A rank-one comparison for the transverse-field Ising model on a graph of six sites and eight bonds

Each site has a spin ½ with Pauli matrices X, Y, Z, and a string is a product of these. Enclose the lowest eigenvalue E₀ of
  (a) H = Z₁Z₂ + Z₁Z₃ + 2Z₂Z₃ + 2Z₂Z₄ + 2Z₃Z₄ + 2Z₄Z₅ + 2Z₄Z₆ + 2Z₅Z₆ − 3X₁ − 2X₂ − 2X₃ − 2X₄ − 3X₅ − 3X₆
  (b) H = −Z₁Z₂ − Z₁Z₃ − Z₂Z₃ − Z₂Z₄ − Z₃Z₄ − Z₄Z₅ − Z₄Z₆ − Z₅Z₆ − 5X₁ − 5X₂ − 5X₃ − 5X₄ − 5X₅ − 5X₆
  (c) H = Z₁Z₂ + Z₁Z₃ + 2Z₂Z₃ + Z₂Z₄ + Z₃Z₄ + Z₄Z₅ + Z₄Z₆ − Z₅Z₆ − 2X₁ − 2X₂ − 2X₃ − 3X₄ − 3X₅ − 3X₆

Bounds, including intermediate ones, are rounded outwards (lower ones down, upper ones up). Percentages come from the rounded numbers as printed.

(a) Write H = T + V, with T the field. Flipping all spins changes neither. In the Z basis and in binary order from all up, with the first spin kept up, V = 14, 6, 6, 6, −2, −2, −2, 6, 4, −4, −4, −4, −4, −4, −4, 4, 4, −4, −4, −4, −4, −4, −4, 4, 2, −6, −6, −6, 2, 2, 2, 10. Adding the two minima gives E₀ ≥ −15 − 6 = −21.

By Perron–Frobenius the ground state is even under that flip, and an even excitation of T's ground state φ reverses at least two X's. In the even sector, T's lowest level is −15 and its next is Δ = 2(2 + 2) = 8 higher, so there T ≥ −7 − 8|φ⟩⟨φ|. With D = V + 10.14, this gives H + 17.14 ≥ D − Δ|φ⟩⟨φ|. As D is positive, the right side is nonnegative just when ⟨φ|D⁻¹|φ⟩ ≤ 1/Δ, and φ weights all configurations equally. Counting equal values of V together, 32⟨φ|D⁻¹|φ⟩ is
  3/4.14 + 12/6.14 + 3/8.14 + 4/12.14 + 4/14.14 + 4/16.14 + 1/20.14 + 1/24.14 ≤ 3.9989 ≤ 32/8,
which proves E₀ ≥ −17.14.

For an upper bound, start from the state with X₁ = X₂ = X₃ = X₄ = X₅ = X₆ = 1. With c = cos θ and s = sin θ, U = exp(iθG/2) has U†PU = cP + i·sPG if P anticommutes with G. Apply U in turn for
  G = Z₂Y₄, c₁ = 15/17, s₁ = −8/17
  G = Z₄Y₅, c₂ = 12/13, s₂ = −5/13
  G = Y₂Z₃, c₃ = 12/13, s₃ = −5/13
  G = Y₅Z₆, c₄ = 24/25, s₄ = −7/25
Only products of the fixed strings have nonzero means in the starting state, so ⟨Z₁Z₂⟩ = ⟨Z₁Z₃⟩ = ⟨Z₃Z₄⟩ = ⟨Z₄Z₆⟩ = 0, ⟨Z₂Z₃⟩ = c₁s₃ = −75/221, ⟨Z₂Z₄⟩ = s₁c₃ = −96/221, ⟨Z₄Z₅⟩ = s₂c₄ = −24/65, ⟨Z₅Z₆⟩ = c₂s₄ = −84/325, ⟨X₁⟩ = 1, ⟨X₂⟩ = c₁c₃ = 180/221, ⟨X₃⟩ = c₃ = 12/13, ⟨X₄⟩ = c₁c₂ = 180/221, ⟨X₅⟩ = c₂c₄ = 288/325, ⟨X₆⟩ = c₄ = 24/25. This gives ⟨H⟩ = 2·(−75/221) + 2·(−96/221) + 2·(−24/65) + 2·(−84/325) − 3 − 2·(180/221) − 2·(12/13) − 2·(180/221) − 3·(288/325) − 3·(24/25) ≤ −16.4454.

Hence −17.14 ≤ E₀ ≤ −16.4454, a gap of 48% of the trial energy's depth below the lowest level of the field alone (at −15). Numerically (uncertified) E₀ ≈ −16.8824, so the upper bound has 63% of the slack.

(b) Now V = −8, −4, −4, −4, 0, 0, 0, −4, −2, 2, 2, 2, 2, 2, 2, −2, −2, 2, 2, 2, 2, 2, 2, −2, 0, 4, 4, 4, 0, 0, 0, −4. Adding the two minima gives E₀ ≥ −30 − 8 = −38.

In the even sector, T's lowest level is −30 and its next is Δ = 2(5 + 5) = 20 higher, so there T ≥ −10 − 20|φ⟩⟨φ|. With D = V + 20.46, this gives H + 30.46 ≥ D − Δ|φ⟩⟨φ|. Then 32⟨φ|D⁻¹|φ⟩ is
  1/12.46 + 5/16.46 + 4/18.46 + 7/20.46 + 12/22.46 + 3/24.46 ≤ 1.5998 ≤ 32/20,
which proves E₀ ≥ −30.46.

For an upper bound, take these blocks side by side (unnormalized, with Z = 1 on ↑):
  5|↑↑↑⟩ + 4|↑↑↓⟩ + 4|↑↓↑⟩ + 4|↑↓↓⟩ + 4|↓↑↑⟩ + 4|↓↑↓⟩ + 4|↓↓↑⟩ + 5|↓↓↓⟩ on sites 1, 2 and 3, with ⟨X₁⟩ = ⟨X₂⟩ = ⟨X₃⟩ = 72/73, ⟨Z₂⟩ = ⟨Z₃⟩ = 0, ⟨Z₁Z₂⟩ = ⟨Z₁Z₃⟩ = ⟨Z₂Z₃⟩ = 9/73
  5|↑↑↑⟩ + 4|↑↑↓⟩ + 4|↑↓↑⟩ + 4|↑↓↓⟩ + 4|↓↑↑⟩ + 4|↓↑↓⟩ + 4|↓↓↑⟩ + 5|↓↓↓⟩ on sites 4, 5 and 6, with ⟨X₄⟩ = ⟨X₅⟩ = ⟨X₆⟩ = 72/73, ⟨Z₄⟩ = 0, ⟨Z₄Z₅⟩ = ⟨Z₄Z₆⟩ = ⟨Z₅Z₆⟩ = 9/73
A term's mean is the product of its parts' means in the blocks. This gives ⟨H⟩ = −9/73 − 9/73 − 9/73 − 9/73 − 9/73 − 9/73 − 5·(72/73) − 5·(72/73) − 5·(72/73) − 5·(72/73) − 5·(72/73) − 5·(72/73) = −2214/73 ≤ −30.3287.

Hence −30.46 ≤ E₀ ≤ −30.3287, a gap of 40% of the trial energy's depth below the lowest level of the field alone (at −30). Numerically E₀ ≈ −30.4506, so the upper bound has 93% of the slack.

(c) Now V = 7, 7, 7, 3, −1, 3, 3, 3, −1, −1, −1, −5, −5, −1, −1, −1, −1, −1, −1, −5, −5, −1, −1, −1, −1, −1, −1, −5, −1, 3, 3, 3. Adding the two minima gives E₀ ≥ −15 − 5 = −20.

In the even sector, T's lowest level is −15 and its next is Δ = 2(2 + 2) = 8 higher, so there T ≥ −7 − 8|φ⟩⟨φ|. With D = V + 9.24, this gives H + 16.24 ≥ D − Δ|φ⟩⟨φ|. Then 32⟨φ|D⁻¹|φ⟩ is
  5/4.24 + 17/8.24 + 7/12.24 + 3/16.24 ≤ 3.9990 ≤ 32/8,
which proves E₀ ≥ −16.24.

For an upper bound, take these blocks side by side:
  2|↑↑↑⟩ + 4|↑↑↓⟩ + 4|↑↓↑⟩ + 3|↑↓↓⟩ + 3|↓↑↑⟩ + 4|↓↑↓⟩ + 4|↓↓↑⟩ + 2|↓↓↓⟩ on sites 1, 2 and 3, with ⟨X₁⟩ = 44/45, ⟨X₂⟩ = ⟨X₃⟩ = 8/9, ⟨Z₂⟩ = ⟨Z₃⟩ = 0, ⟨Z₁Z₂⟩ = ⟨Z₁Z₃⟩ = −1/9, ⟨Z₂Z₃⟩ = −19/45
  2|↑↑↑⟩ + 2|↑↑↓⟩ + 2|↑↓↑⟩ + 3|↑↓↓⟩ + 3|↓↑↑⟩ + 2|↓↑↓⟩ + 2|↓↓↑⟩ + 2|↓↓↓⟩ on sites 4, 5 and 6, with ⟨X₄⟩ = ⟨X₅⟩ = ⟨X₆⟩ = 20/21, ⟨Z₄⟩ = 0, ⟨Z₄Z₅⟩ = ⟨Z₄Z₆⟩ = −5/21, ⟨Z₅Z₆⟩ = 5/21
This gives ⟨H⟩ = −1/9 − 1/9 + 2·(−19/45) − 5/21 − 5/21 − 5/21 − 2·(44/45) − 2·(8/9) − 2·(8/9) − 3·(20/21) − 3·(20/21) − 3·(20/21) = −4997/315 ≤ −15.8634.

Hence −16.24 ≤ E₀ ≤ −15.8634, a gap of 44% of the trial energy's depth below the lowest level of the field alone (at −15). Numerically E₀ ≈ −15.9796, so the lower bound has 69% of the slack.